Bound states of a network with eleven attractive vertices and two leads

The wires are AB, BD, DI, HJ of length 1; AC, CE, DF, FG, FH, FI, JK of length 2. Half-infinite leads start at A and G. A continuous ψ has the energy ∫ψ′² + Σαψ(vertex)², with α = −1 at A, B, C, D, E, F, G, H, I, J and K. Count the levels λ = −κ² below the continuum, and bound them.

Bounds on λ and κ are rounded outwards (lower ones down, upper ones up), and for the supersolution κ coth κℓ is rounded down and κ/sinh κℓ up. Percentages and factors come from the printed bounds, and are rounded up.

For given vertex values, named after the vertices, the least energy is approached with ψ linear on the wires and nearly constant on the leads:

A²/2 + B² + 3D²/2 − E²/2 + F² − G²/2 + H²/2 + I²/2 + J²/2 − K²/2 − 2AB − AC − 2BD − CE − DF − 2DI − FG − FH − FI − 2HJ − JK
= −(1/2)(E + C)² + (1/2)(C − A)² − (1/2)(G + F)² − (1/2)(K + J)² + (J − H)² − (1/2)(H + F)² + (B − A − D)² − (A + D)² + (3/2)(D − F/3 − 2I/3)² + (11/6)(F − 5I/11)² − (6/11)I².

With six negative squares, there are exactly six negative levels.

Cutting every wire at its midpoint lowers all levels, and forcing ψ = 0 at a vertex's neighbours raises the lowest. Either way, each attractive vertex is left at the centre of a star, whose κ solves one equation.

vertex | cut star | pinned star
A | κ[1 + tanh(κ/2) + tanh(κ)] = 1, κ ≤ 0.562 | unbound: Σ1/ℓ = 3/2 ≥ 1
B | κ[2 tanh(κ/2)] = 1, κ ≤ 1.044 | unbound: Σ1/ℓ = 2 ≥ 1
C | κ[2 tanh(κ)] = 1, κ ≤ 0.772 | unbound: Σ1/ℓ = 1 ≥ 1
D | κ[2 tanh(κ/2) + tanh(κ)] = 1, κ ≤ 0.745 | unbound: Σ1/ℓ = 5/2 ≥ 1
E, K | κ[tanh(κ)] = 1, κ ≤ 1.2 | κ[coth(2κ)] = 1, κ ≥ 0.957
F | κ[4 tanh(κ)] = 1, κ ≤ 0.522 | unbound: Σ1/ℓ = 2 ≥ 1
G | κ[1 + tanh(κ)] = 1, κ ≤ 0.64 | κ[1 + coth(2κ)] = 1, κ ≥ 0.398
H, I, J | κ[tanh(κ/2) + tanh(κ)] = 1, κ ≤ 0.888 | unbound: Σ1/ℓ = 3/2 ≥ 1

So −1.44 ≤ λ₁ ≤ −0.915.

For given vertex values, the least energy plus κ²∫ψ² is a quadratic form. Its matrix Q has the diagonal α + κ×(leads) + Σκ coth κℓ and the off-diagonals −κ/sinh κℓ. At κ = 1.05, (κ coth κℓ, κ/sinh κℓ) is (1.343, 0.838) for ℓ = 1; (1.081, 0.262) for ℓ = 2. Rounded down and applied to (1, 1, 2, 1, 7, 2, 1, 10, 1, 16, 52), Q gives

A: 2.474×1 − 0.838×1 − 0.262×2 = 1.112
B: 1.686×1 − 0.838×(1 + 1) = 0.01
C: 1.162×2 − 0.262×(1 + 7) = 0.228
D: 2.767×1 − 0.838×(1 + 1) − 0.262×2 = 0.567
E: 0.081×7 − 0.262×2 = 0.043
F: 3.324×2 − 0.262×(1 + 1 + 10 + 1) = 3.242
G: 1.131×1 − 0.262×2 = 0.607
H: 1.424×10 − 0.262×2 − 0.838×16 = 0.308
I: 1.424×1 − 0.838×1 − 0.262×2 = 0.062
J: 1.424×16 − 0.838×10 − 0.262×52 = 0.78
K: 0.081×52 − 0.262×16 = 0.02

Such a positive vector with no negative row (a supersolution) makes Q positive semidefinite, so λ₁ ≥ −1.1025. In general Q has one negative pivot for each level below −κ². Take the pivots from A to K.

At κ = 1.044 they are 2.46, 1.39, 1.12, 2.25, 0.015, 3.28, 1.10, 1.39, 1.06, 0.911, 0.00074, and at 1.043 the negative one is K's −0.00053, so −1.0900 ≤ λ₁ ≤ −1.0878.
At κ = 1.032 they are 2.43, 1.37, 1.10, 2.21, 0.0010, 3.23, 1.08, 1.38, 1.00, 0.882, −0.015, and at 1.031 the negative ones are E's −0.00013 and K's −0.016, so −1.0651 ≤ λ₂ ≤ −1.0629.
At κ = 0.732 they are 1.72, 0.857, 0.513, 1.10, −0.453, 2.15, 0.487, 0.920, 0.023, −0.544, 0.050, and at 0.731 the negative ones are E's −0.46, J's −0.80 and K's −0.026, so −0.5359 ≤ λ₃ ≤ −0.5343.
At κ = 0.556 they are 1.35, 0.532, 0.10, −2.48, −0.176, 2.53, 0.180, 0.701, 3.77, −0.541, 0.0016, and at 0.555 the negative ones are D's −2.6, E's −0.18, J's −0.55 and K's −0.0020, so −0.3092 ≤ λ₄ ≤ −0.3080.
At κ = 0.438 they are 1.12, 0.291, −0.429, 2.28, −0.674, 1.50, −0.070, 0.796, 0.818, −0.515, 0.00023, and at 0.437 the negative ones are C's −0.44, E's −0.68, G's −0.072, J's −0.52 and K's −0.0065, so −0.19185 ≤ λ₅ ≤ −0.19096.
At κ = 0.259 they are 0.825, −0.141, 2.15, 0.975, −1.39, 1.08, −0.409, 0.464, −0.088, −0.466, 0.034, and at 0.258 the negative ones are B's −0.14, E's −1.4, G's −0.41, I's −0.092, J's −0.50 and K's −0.0012, so −0.06709 ≤ λ₆ ≤ −0.06656.

Against those upper bounds, κ² of the deepest cut stars overstates the binding energies by at most 33%, 36%, a factor of 2.1, a factor of 2.6, a factor of 4.2 and a factor of 12, and the supersolution, with κ set just above the numerical ground state's, overstates the first by at most 1.4%.

With R the inverse of the zero-energy form's matrix, changing one α by −1/Rᵥᵥ makes that form singular, and a level passes through zero.

vertex | α | Rᵥᵥ | the count becomes
A | −1 | −3/2 | 5 for α ≥ −1/3
B | −1 | 0 | 6 for every α
C | −1 | 1/2 | 7 for α < −3
D | −1 | −1/2 | 5 for α ≥ 1
E | −1 | −3/2 | 5 for α ≥ −1/3
F | −1 | 1/6 | 7 for α < −7
G | −1 | −11/6 | 5 for α ≥ −5/11 ≈ −0.455
H | −1 | −11/6 | 5 for α ≥ −5/11 ≈ −0.455
I | −1 | −11/6 | 5 for α ≥ −5/11 ≈ −0.455
J | −1 | −5/6 | 5 for α ≥ 1/5
K | −1 | −17/6 | 5 for α ≥ −11/17 ≈ −0.647